Casimir bounds for a Heisenberg magnet in a field on an infinite decorated chain of four sites per cell

Site i has spin sᵢ and spin vector Sᵢ (ħ = 1). H is the sum of h over all shifts of the site numbers by multiples of 4. Enclose the ground-state energy per cell, e₀, for
  h = S₁·S₃ + 2S₁·S₄ + 3S₂·S₄ + S₂·S₅ + 3S₃·S₅ + 2S₄·S₆ − 7(S₁ᶻ + S₂ᶻ + S₃ᶻ + S₄ᶻ), with spin 1/2 on sites 1, 2 and 3; 1 on site 4

Bounds are rounded outwards (lower ones down, upper ones up). Percentages come from the rounded numbers as printed.

Giving each term its own lowest eigenvalue, e₀ ≥ −113/4. Larger blocks can do better, and the addition of angular momenta solves some of them. Translates of a term count as the same term.

If the spins of two groups of sites add up to p ≥ q, the scalar product of their spin vectors is at least −q(p + 1). Two groups of sites whose spins add up to p and q have, at total spin S, a scalar product of at least [S(S+1) − p(p+1) − q(q+1)]/2. When a block's field μ equals one of its allowed values of S, S(S+1)/2 − μS is least there. Allowing single bonds to take shares of the field, write h as the sum of the left sides in
  −S₁ᶻ ≥ −1/2
  3(−S₃ᶻ) ≥ −3/2
  S₅·S₂ − (S₂ + S₅)ᶻ ≥ (2 − 2·(3/4))/2 − 1 = −3/4
  3[S₅·S₃ − (S₃ + S₅)ᶻ] ≥ 3[(2 − 2·(3/4))/2 − 1] = −9/4
  S₁·S₃ − (S₁ + S₃)ᶻ ≥ −3/4
  (4/3)S₁·S₄ ≥ −(4/3)·(1/2)·2 = −4/3
  (2/3)[S₁·S₄ − (3/2)(S₁ + S₄)ᶻ] ≥ (2/3)[(15/4 − 3/4 − 2)/2 − 9/4] = −7/6
  S₆·S₄ ≥ −(1/2)·2 = −1
  S₆·S₄ − (3/2)(S₄ + S₆)ᶻ ≥ (15/4 − 3/4 − 2)/2 − 9/4 = −7/4
  3[S₂·S₄ − (3/2)(S₂ + S₄)ᶻ] ≥ 3[(15/4 − 3/4 − 2)/2 − 9/4] = −21/4
The shared terms add up: −1 − 1 − 3 − 1 − (2/3)·(3/2) = −7 for S₁ᶻ; −3 − 3 − 1 = −7 for S₃ᶻ; −1 − 1·(3/2) − 3·(3/2) = −7 for S₂ᶻ; 4/3 + 2/3 = 2 for S₁·S₄; −(2/3)·(3/2) − 1·(3/2) − 3·(3/2) = −7 for S₄ᶻ; 1 + 1 = 2 for S₄·S₆. So e₀ ≥ −65/4 = −16.25.

Allowing stars (a site with some of its neighbours), write h as the sum of the left sides in
  (1/2)(−S₃ᶻ) ≥ −1/4
  (8/9)[S₅·S₂ − (S₂ + S₅)ᶻ] ≥ (8/9)[(2 − 2·(3/4))/2 − 1] = −2/3
  (4/9)[S₅·S₃ − (S₃ + S₅)ᶻ] ≥ (4/9)[(2 − 2·(3/4))/2 − 1] = −1/3
  (1/6)[S₆·S₄ − (3/2)(S₄ + S₆)ᶻ] ≥ (1/6)[(15/4 − 3/4 − 2)/2 − 9/4] = −7/24
  (11/18)[S₂·S₄ − (3/2)(S₂ + S₄)ᶻ] ≥ (11/18)[(15/4 − 3/4 − 2)/2 − 9/4] = −77/72
  (1/9)[S₅·(S₂ + S₃) − (3/2)(S₂ + S₃ + S₅)ᶻ] ≥ (1/9)[(15/4 − 3/4 − 2)/2 − 9/4] = −7/36
  S₅·(S₃ + S₇) − (3/2)(S₃ + S₅ + S₇)ᶻ ≥ −7/4
  (13/9)[S₅·(S₃ + S₈) − 2(S₃ + S₅ + S₈)ᶻ] ≥ (13/9)[(6 − 3/4 − 15/4)/2 − 4] = −169/36
  (5/9)[S₄·(S₁ + S₂) − 2(S₁ + S₂ + S₄)ᶻ] ≥ (5/9)[(6 − 2·2)/2 − 4] = −5/3
  (11/6)[S₄·(S₂ + S₆) − (S₂ + S₄ + S₆)ᶻ] ≥ (11/6)[(2 − 2·2)/2 − 1] = −11/3
Here −1/2 − 4/9 − (1/9)·(3/2) − 1·3 − (13/9)·2 = −7 for S₃ᶻ; 8/9 + 1/9 = 1 for S₂·S₅; −8/9 − 4/9 − (1/9)·(3/2) − 1·(3/2) − (13/9)·2 − (5/9)·2 = −7 for S₁ᶻ; −8/9 − (1/6)·(3/2) − (11/18)·(3/2) − (1/9)·(3/2) − (5/9)·2 − (11/6)·2 = −7 for S₂ᶻ; 4/9 + 1/9 + 1 + 13/9 = 3 for S₃·S₅; 1/6 + 11/6 = 2 for S₄·S₆; −(1/6)·(3/2) − (11/18)·(3/2) − (13/9)·2 − (5/9)·2 − 11/6 = −7 for S₄ᶻ; 11/18 + 5/9 + 11/6 = 3 for S₂·S₄; 13/9 + 5/9 = 2 for S₁·S₄. So e₀ ≥ −175/12 ≥ −14.5834.

For an upper bound, take the state, repeated every eight sites, with
  S₆ + S₁₀ (spin 1) and S₈ + S₁₂ (spin 2) coupled to spin 2 up, with scalar product −1 and ⟨S₆ᶻ⟩ = ⟨S₁₀ᶻ⟩ = 1/6, ⟨S₈ᶻ⟩ = ⟨S₁₂ᶻ⟩ = 5/6
  S₁ᶻ = S₃ᶻ = S₅ᶻ = S₇ᶻ = 1/2
In a group of sites at its largest spin p, Sᵢ acts as sᵢ/p times the group's spin, and an inner bond gives sᵢsⱼ. The moments follow from a rule: if spins p and q are coupled to total spin S with Sᶻ = S, the first has the mean z component [S(S+1) + p(p+1) − q(q+1)]/(2S + 2). A bond between separate factors of the state gives ⟨Sᵢᶻ⟩⟨Sⱼᶻ⟩. Two cells give e₀ ≤ [(1/2)·(1/2) + 2·(1/2)·(5/6) + 3·(−1/4) + (1/6)·(1/2) + 3·(1/4) + 2·(5/6)·(1/6) + (1/2)·(1/2) + 2·(1/2)·(5/6) + 3·(−1/4) + (1/6)·(1/2) + 3·(1/2)·(1/2) + 2·(−1/4) − 7·4]/2 = −233/18 ≤ −12.9444.

Hence −14.5834 ≤ e₀ ≤ −12.9444, a gap of 13% of the trial energy's depth below the spectrum's mean (at 0). A ring of 8 sites gives −13.374 (uncertified).